Exactly solvable pieces for the spin-1 Heisenberg model on the square-hexagon-dodecagon lattice, J = (1, 2/3, 1/2)

Spins 1 sit on the infinite square-hexagon-dodecagon lattice (4.6.12). Its 2D cell has twelve sites (A1 to A12), and A10(−1,1) is A10 shifted by (−1,1) cells. Each cell's 18 bonds form three symmetry classes:
class 1, J₁ = 1: A1–A4, A2–A3, A5–A6, A7–A9, A8–A11, A10–A12 (making dimers)
class 2, J₂ = 2/3: A1–A2, A3–A4, A5–A11, A6–A8, A7–A10, A9–A12 (making dimers)
class 3, J₃ = 1/2: A1–A5, A2–A10(−1,1), A3–A8(0,1), A4–A9, A6–A7, A11–A12(−1,0) (making dimers)
H = Σ J Sᵢ·Sⱼ counts each bond once, with ħ = 1. Bound the ground-state energy per site, e.

Decimal bounds are rounded outwards (lower ones down, upper ones up). Gaps and percentages come from the printed numbers.

Let cₖ be the mean of ⟨S·S⟩ over class k. The classes have 1/2, 1/2 and 1/2 bonds per site, so e = (1/2)c₁ + (1/3)c₂ + (1/4)c₃. An operator inequality on a small piece, averaged over its symmetry copies, constrains c₁, c₂ and c₃ in any state. Minimizing e under such constraints gives a lower bound. A piece's sites are numbered as listed, and a sum of spins shares its letter with its quantum number.

Single bonds allow −2 ≤ c₁, c₂, c₃ ≤ 1, so e ≥ −13/6, with the optimum c = (−2, −2, −2).

Stars.
(a) On the two-arm star {A1, A2, A4}, K = S₂+S₃ and T = S₁+K give S₁·K = (1/2)T(T+1) − (1/2)K(K+1) − 1, with minimum −3 at (K, T) = (2, 1) (next −2 at (1, 0), then −1 at (1, 1) and (2, 2)). Its bonds 1–3 (class 1) and 1–2 (class 2) give c₁ + c₂ ≥ −3, which the last optimum's −4 violates.
(b) The two-arm star {A1, A4, A5} has the levels of (a). Its bonds 1–2 (class 1) and 1–3 (class 3) give c₁ + c₃ ≥ −3, which the last optimum's −4 violates.
(c) On the three-arm star {A1, A2, A4, A5}, K = S₂+S₃+S₄ and T = S₁+K give S₁·K = (1/2)T(T+1) − (1/2)K(K+1) − 1, with minimum −4 at (K, T) = (3, 2) (next −3 at (2, 1), then −2 at (1, 0)). Its bonds 1–3 (class 1), 1–2 (class 2) and 1–4 (class 3) give c₁ + c₂ + c₃ ≥ −4, which the last optimum's −6 violates.
By (a), (b) and (c), e = (1/4)(c₁ + c₂) + (1/6)(c₁ + c₃) + (1/12)(c₁ + c₂ + c₃) ≥ −3/4 − 1/2 − 1/3 = −19/12, now at c = (−2, −1, −1).

Complete multipartite pieces.
(d) On the square {A1, A3, A2, A4} (opposite corners first), K = S₁+S₂, L = S₃+S₄ and T = K+L give K·L = (1/2)T(T+1) − (1/2)L(L+1) − (1/2)K(K+1), with minimum −6 at (K, L, T) = (2, 2, 0) (next −5 at (2, 2, 1)). Its bonds 1–4, 2–3 (class 1) and 1–3, 2–4 (class 2) give 2c₁ + 2c₂ ≥ −6, which the last optimum's −6 just meets.
They gain nothing, as c = (−2, −1, −1) still satisfies the one inequality kept for these pieces.

Trial states give upper bounds.
Put A2, A4, A5, A7, A8 and A12 down and A1, A3, A6, A9, A10 and A11 up in every cell. Then 6 of 6, 6 of 6 and 6 of 6 bonds are antiparallel, so c = (−1, −1, −1) and e ≤ −13/12 < −1.0833.
On each antiparallel bond, with i up and j down, now apply exp(−2iθ SˣᵢSʸⱼ), and write s = sin θ, u = cos θ. These gates commute, and a partner of spin S shortens a site's mean spin by u^(2S). Summing 2S over a site's partners gives m = 6. With g = uᵐ⁻¹, a gated bond's ⟨S·S⟩ is multiplied by gᵢgⱼ + s(gᵢ + gⱼ):
  c₁ = −u¹⁰ − 2su⁵
  c₂ = −u¹⁰ − 2su⁵
  c₃ = −u¹⁰ − 2su⁵
At s = 0.18, c ≈ (−1.1797, −1.1797, −1.1797) and e ≤ −1.2780.
Or isolate the bonds {A1, A4}, {A2, A3}, {A5, A6}, {A7, A9}, {A8, A11} and {A10, A12}, repeated in every cell. Rotation-averaged ground states make all other bonds vanish. So e ≤ (−6 × 2)/12 = −1.

Each row keeps the pieces above it, except in the last column. Gaps run from the exact fractions above to the −1.2780 of the gated state, relative to its magnitude.
pieces added | inequalities kept for these pieces (the strongest for each left side) | e ≥ | gap | e ≥ from these and single bonds
single bonds | 6 | −2.1667 | 70% | −2.1667
stars | 4 | −1.5834 | 24% | −1.5834
complete multipartite pieces | 1 | −1.5834 | 24% | −1.8334
The last column also rests on:
  for complete multipartite pieces, e = (1/6)c₁ + (1/4)c₃ + (1/6)(2c₁ + 2c₂) ≥ −1/3 − 1/2 − 1 = −11/6
Of the inequalities kept in all rows together, one isn't printed above, as no bound in the table needs it.

So −1.5834 ≤ e ≤ −1.2780. The gated state leaves slack 0.6406 in (a), 0.6406 in (b) and 0.4609 in (c). Multiplied by 1/4, 1/6 and 1/12, that is 52%, 35% and 13% of the gap of 0.3054. With e ≤ −1.2780, the inequalities above force c₁ ≤ −0.445; c₂ ≤ −0.084; c₃ ≤ 0.222.

Varying J₂ alone needs no new inequality. The bound is then a broken line:
J₂ | optimal c | e ≥
0 to 1 | (−2, −1, −1) | −5/4 − (1/2)J₂
1 to 2 | (−1, −2, −1) | −3/4 − J₂